Moment hierarchy for the transverse-field Ising model on a six-coordinated tetragonal net, J = (−0.5, 1, 1), h = 2

Spins 1/2 with Pauli matrices X, Y, Z sit on an infinite six-coordinated tetragonal net. Its 3D cell has four sites (A1 to A4), and A4(0,0,2) is A4 shifted by (0,0,2) cells. Each cell's twelve bonds form three symmetry classes:
class 1, J₁ = −0.5: A1–A2, A1–A4(0,0,2), A2–A3(0,0,−2), A3–A4(0,0,−1) (making chains)
class 2, J₂ = 1: A1–A3(1,0,0), A1–A3(1,0,1), A2–A4(0,1,0), A2–A4(0,1,−1) (making chains)
class 3, J₃ = 1: A1–A2(0,0,2), A1–A4, A2–A3, A3–A4(0,0,1) (making chains)
H = Σ J ZᵢZⱼ − h Σ Xᵢ counts each bond once, with h = 2. Bound the ground-state energy per site, e.

Bounds and proved ranges are rounded outwards (lower ends down, upper ends up). Gaps and percentages come from the printed numbers.

Let z₁, z₂, z₃ be the means of ⟨ZZ⟩ over each class and x that of ⟨X⟩ over the sites. Then e = −0.5 z₁ + z₂ + z₃ − 2x. Squares give a first bound. Products are symmetrized, so that anticommuting strings cancel, and a string outside H is bounded by ±1.
Call A1 site 0 and A2, A4(0,0,2), A3(1,0,0), A3(1,0,1), A4, A2(0,0,2) sites 1 to 6, with T₁ = Z₀Z₁+Z₀Z₂, T₂ = Z₀Z₃+Z₀Z₄, T₃ = Z₀Z₅+Z₀Z₆ and T₄ = X₀. For V = −1.6 + 0.12 T₁ − 0.25 T₂ − 0.25 T₃ + T₄,
  0 ≤ V² = 2.56 − 0.384 T₁ + 0.8 T₂ + 0.8 T₃ − 3.2 T₄ + 0.0144 T₁² − 0.06 T₁T₂ − 0.06 T₁T₃ + 0.24 T₁T₄ + 0.0625 T₂² + 0.125 T₂T₃ − 0.5 T₂T₄ + 0.0625 T₃² − 0.5 T₃T₄ + T₄².
On average T₁ = 2z₁, T₂ = 2z₂, T₃ = 2z₃, T₄ = x, T₁² ≤ 4, T₁T₂ ≥ −4, T₁T₃ ≥ −4, T₁T₄ = 0, T₂² ≤ 4, T₂T₃ ≤ 4, T₂T₄ = 0, T₃² ≤ 4, T₃T₄ = 0 and T₄² = 1, so −0.768 z₁ + 1.6 z₂ + 1.6 z₃ − 3.2 x ≥ −5.0976.
Multiplying by 0.625 gives e ≥ −3.186 + R, with the remainder R = −0.02 z₁. Since z₁ ≤ 1, R ≥ −0.02. So e ≥ −3.2060.

Any state bounds e from above. These repeat a unit along the given cell vectors, perhaps with commuting or disjoint gates on top, so that interval arithmetic can evaluate them on the infinite lattice.
optimized unit | repeated by | e ≤
20 unentangled spins | (1,0,0) (0,1,0) (0,0,5) | −2.4195
20 spins with 60 commuting gates exp(−iθSᶻSᶻ), one a bond, in local axes | (1,0,0) (0,1,0) (0,0,5) | −2.4625
one 16-site and one 4-site cluster | (1,0,0) (0,1,0) (0,0,5) | −2.4412
one 16-site and one 4-site cluster joined by four 4-site and two 2-site gates | (1,0,0) (0,1,0) (0,0,5) | −2.4561

The matrix ⟨P†Q⟩ over any list of operators is positive semidefinite in every state. A ground state averaged over symmetries keeps its energy, so entries can be equated under translations and 8 point operations, and many vanish or coincide by spin symmetries and time reversal. Optimizing over the remaining entries, or moments, is a semidefinite program, whose dual certificate is verified in interval arithmetic. The list is centred on A1, with 1 included, and reach is the sum of an operator's sites' distances from the centre, in bonds. For example, with A1, A2, A3(1,0,0), A4 as sites 0 to 3, the matrix's real part includes
P \ Q | Z₀ | Z₁ | Z₂ | Z₃ | iY₀
Z₀ | 1 | z₁ | z₂ | z₃ | x
Z₁ | z₁ | 1 | ⟨Z₁Z₂⟩ | ⟨Z₁Z₃⟩ | 0
Z₂ | z₂ | ⟨Z₁Z₂⟩ | 1 | ⟨Z₂Z₃⟩ | 0
Z₃ | z₃ | ⟨Z₁Z₃⟩ | ⟨Z₂Z₃⟩ | 1 | 0
iY₀ | x | 0 | 0 | 0 | 1

rung | operators added (how many) | moments | e ≥ | relative gap to −2.4625 | uncertified z₁, z₂, z₃, x | seconds
1 | X, Y, Z to reach 1 (21); H's own bond strings to reach 1 (6) | 52 | −2.9663 | 20% | 0.81, −0.82, −0.82, 0.46 | <0.1
2 | X, Y, Z to reach 2 (99); H's own bond strings to reach 3 (36) | 615 | −2.6456 | 7.4% | 0.73, −0.59, −0.65, 0.52 | 0.2
3 | other Pauli strings on bonds to reach 1 (48) | 1181 | −2.6205 | 6.4% | 0.73, −0.59, −0.64, 0.51 | 0.6
4 | X, Y, Z to reach 3 (291); H's own bond strings to reach 5 (162) | 4148 | −2.6112 | 6.0% | 0.72, −0.58, −0.64, 0.52 | 18

Starting from rung 3's −2.6205, each group of operators is either dropped or extended by one shell, and the extensions' gains were used to choose rung 4:
operators | e ≥ if dropped | next reach (how many) | moments | e ≥ if extended
X, Y, Z | −2.9322 | 3 (291) | 2597 | −2.6145
H's own bond strings | −2.6209 | 5 (162) | 2636 | −2.6170
other Pauli strings on bonds | −2.6456 | not run | – | –
Dropping X, Y, Z costs most, 0.3117 or 197% of that rung's gap. Of the extensions that were run, that of X, Y, Z gains most, 0.006 or 3.8% of that rung's gap.

Rung 4 raises the −3.2060 worked out above to −2.6112, with a separate certificate that isn't printed. So −2.6112 ≤ e ≤ −2.4625, which is 0.0430 to 0.1917 below the unentangled state's −2.4195. Diagonalizing 16 sites with periods (1,0,0) (0,1,0) (0,0,4) gives an uncertified −2.5088. Minimizing and maximizing a mean under rung 3 and e ≤ −2.4625 bounds it too.
symmetry-averaged mean | rung 4, uncertified | best trial state | proved range
z₁ | 0.715 | 0.553 | 0.147 to 0.941
z₂ | −0.578 | −0.454 | −0.792 to −0.278
z₃ | −0.640 | −0.454 | not run
x | 0.518 | 0.639 | 0.237 to 0.808
ZZ on A1–A1(0,0,1) (2 steps) | 0.147 | not run | −0.260 to 0.547
ZZ on A1–A3 (2 steps) | −0.555 | not run | −0.774 to −0.038
ZZ on A1–A2(0,0,1) (3 steps) | 0.238 | not run | −0.150 to 0.396
ZZ on A1–A4(0,0,−1) (3 steps) | −0.480 | not run | not run
ZZ on A1–A1(0,0,3) (4 steps) | −0.390 | not run | not run

At other values of h, rung 3 and a state with commuting gates, its repeating unit and angles chosen afresh for each row, give these bounds, beside the rung's uncertified means:
h | e ≥ | e ≤ | relative gap | z₁ | z₂ | z₃ | x | ZZ on A1–A1(0,0,1)
0.5 | −2.1282 | −1.7639 | 21% | 0.90 | −0.73 | −0.88 | 0.13 | 0.12
1 | −2.2266 | −1.9322 | 15% | 0.88 | −0.71 | −0.81 | 0.27 | 0.16
1.5 | −2.3924 | −2.1694 | 10% | 0.82 | −0.66 | −0.73 | 0.40 | 0.17
2.5 | −2.9104 | −2.8076 | 3.7% | 0.57 | −0.48 | −0.52 | 0.65 | 0.13
3 | −3.2704 | −3.1982 | 2.3% | 0.38 | −0.34 | −0.37 | 0.79 | 0.09
4 | −4.1568 | −4.1347 | 0.53% | 0.11 | −0.16 | −0.16 | 0.94 | 0.03